An electron in a layer with an electric field and a Robin wall: local-energy bounds

In effective atomic units, H = −½ d²/dz² + 10z acts in the 1D continuum region 0 < z < 1, with ∂ψ/∂z = −0.25ψ at z = 0 and ψ = 0 at z = 1. The electric force is 10, towards the left wall. Bound E, the lowest level, from both sides.

Bounds, including intermediate ones, are rounded outwards (lower ones down, upper ones up). Gaps and shortfalls come from the printed numbers.

Since 10z ≥ 0, and the lowest level without it is at least 0.9705, E ≥ 0.9705.

Put z = x and write ψ = f(x). On 0 < x < 1,
  Hf = [−f″ + 20x f]/2.
The boundary conditions are f′(0) = −(1/4)f(0) and f(1) = 0. If f > 0 inside, E lies between the extremes of the local energy e = Hf/f (Barta). For e to stay finite, f needs f″(1) = 0.

For f = a₀ + a₁x + a₂x² + a₃x³ that means a₀ + 4a₁ = 0, a₀ + a₁ + a₂ + a₃ = 0 and a₂ + 3a₃ = 0, so f = 8 − 2x − 9x² + 3x³ = (1 − x)(8 + 6x − 3x²). Then e = (9 + 80x + 60x² − 30x³)/(8 + 6x − 3x²), which is least at x = 0 and greatest at x = 1, so 1.125 ≤ E ≤ 119/11.

Degree 4 allows:
  f = (1 − x)(4 + 3x − 9x² + 5x³) = 4 − x − 12x² + 14x³ − 5x⁴,
  f′ = −1 − 24x + 42x² − 20x³,
  f″ = −24 + 84x − 60x²,
  2·Hf = 24 − 4x + 40x² − 240x³ + 280x⁴ − 100x⁵,
  e = (12 + 10x + 30x² − 90x³ + 50x⁴)/(4 + 3x − 9x² + 5x³).
Expand both polynomials in x^j(1 − x)^(4 − j):
j | numerator | denominator | ratio
0 | 12 | 4 | 3.00
1 | 58 | 19 | 3.05
2 | 132 | 24 | 5.50
3 | 48 | 12 | 4.00
4 | 12 | 3 | 4.00
The denominators are positive, so f has no other zero and e is a weighted mean of the ratios. Rows 0 and 2 prove 3.00 ≤ E ≤ 5.50. Subdivision sharpens that to 3.00 ≤ E ≤ 4.37, with e least at x = 0.

Degree 8 does better:
  f = (1 − x)(20 + 15x − 55x² + 17x³ + 56x⁴ − 64x⁵ + 28x⁶ − 4x⁷) = 20 − 5x − 70x² + 72x³ + 39x⁴ − 120x⁵ + 92x⁶ − 32x⁷ + 4x⁸,
  f′ = −5 − 140x + 216x² + 156x³ − 600x⁴ + 552x⁵ − 224x⁶ + 32x⁷,
  f″ = −140 + 432x + 468x² − 2400x³ + 2760x⁴ − 1344x⁵ + 224x⁶,
  2·Hf = 140 − 32x − 568x² + 1000x³ − 1320x⁴ + 2124x⁵ − 2624x⁶ + 1840x⁷ − 640x⁸ + 80x⁹,
  e = (70 + 54x − 230x² + 270x³ − 390x⁴ + 672x⁵ − 640x⁶ + 280x⁷ − 40x⁸)/(20 + 15x − 55x² + 17x³ + 56x⁴ − 64x⁵ + 28x⁶ − 4x⁷).
Expand both polynomials in x^j(1 − x)^(8 − j):
j | numerator | denominator | ratio
0 | 70 | 20 | 3.5000
1 | 614 | 175 | 3.5086
2 | 2108 | 610 | 3.4557
3 | 3944 | 1122 | 3.5152
4 | 4300 | 1241 | 3.4649
5 | 3022 | 875 | 3.4537
6 | 1380 | 392 | 3.5204
7 | 364 | 104 | 3.5000
8 | 46 | 13 | 3.5385
Rows 5 and 8 prove 3.4537 ≤ E ≤ 3.5385. Subdivision sharpens that to 3.4814 ≤ E ≤ 3.5385, with e least near x = 0.52.

The next level is Δ ≈ 12.3 higher. Polynomials fitted to flatten e about a numerical solution's energy, checked exactly, give:
degree | lower | upper | gap/Δ | seconds
5 | 3.37 | 3.67 | 0.024 | 0.01
7 | 3.479 | 3.506 | 0.0022 | 0.01
9 | 3.4905 | 3.4926 | 1.7e-4 | 0.02
11 | 3.4915739 | 3.4915812 | 5.9e-7 | 0.02

At E ≈ 3.492 the eigenfunction's series begins 1 − 0.25x − 3.49x² + 3.62x³ + 1.62x⁴ − 4.76x⁵, and f/20 begins 1 − 0.25x − 3.5x² + 3.6x³ + 1.95x⁴ − 6x⁵. The printed f of degree 8 has ⟨z⟩ ≈ 0.2240, against 0.2241 for the eigenfunction (both uncertified). Its bounds are 0.0046 Δ apart, while its mean energy is only 1.7e-7 Δ above E (from unrounded values). The comparison bound falls short of the best upper bound by 0.20 Δ (potential's minimum).

Local-energy bounds on the same level with ∂ψ/∂z = −σψ at z = 1:
σ | lower | upper
0 | 3.307 | 3.308
1 | 3.348 | 3.349
10 | 3.444 | 3.445
∞ (ψ = 0) | 3.491 | 3.492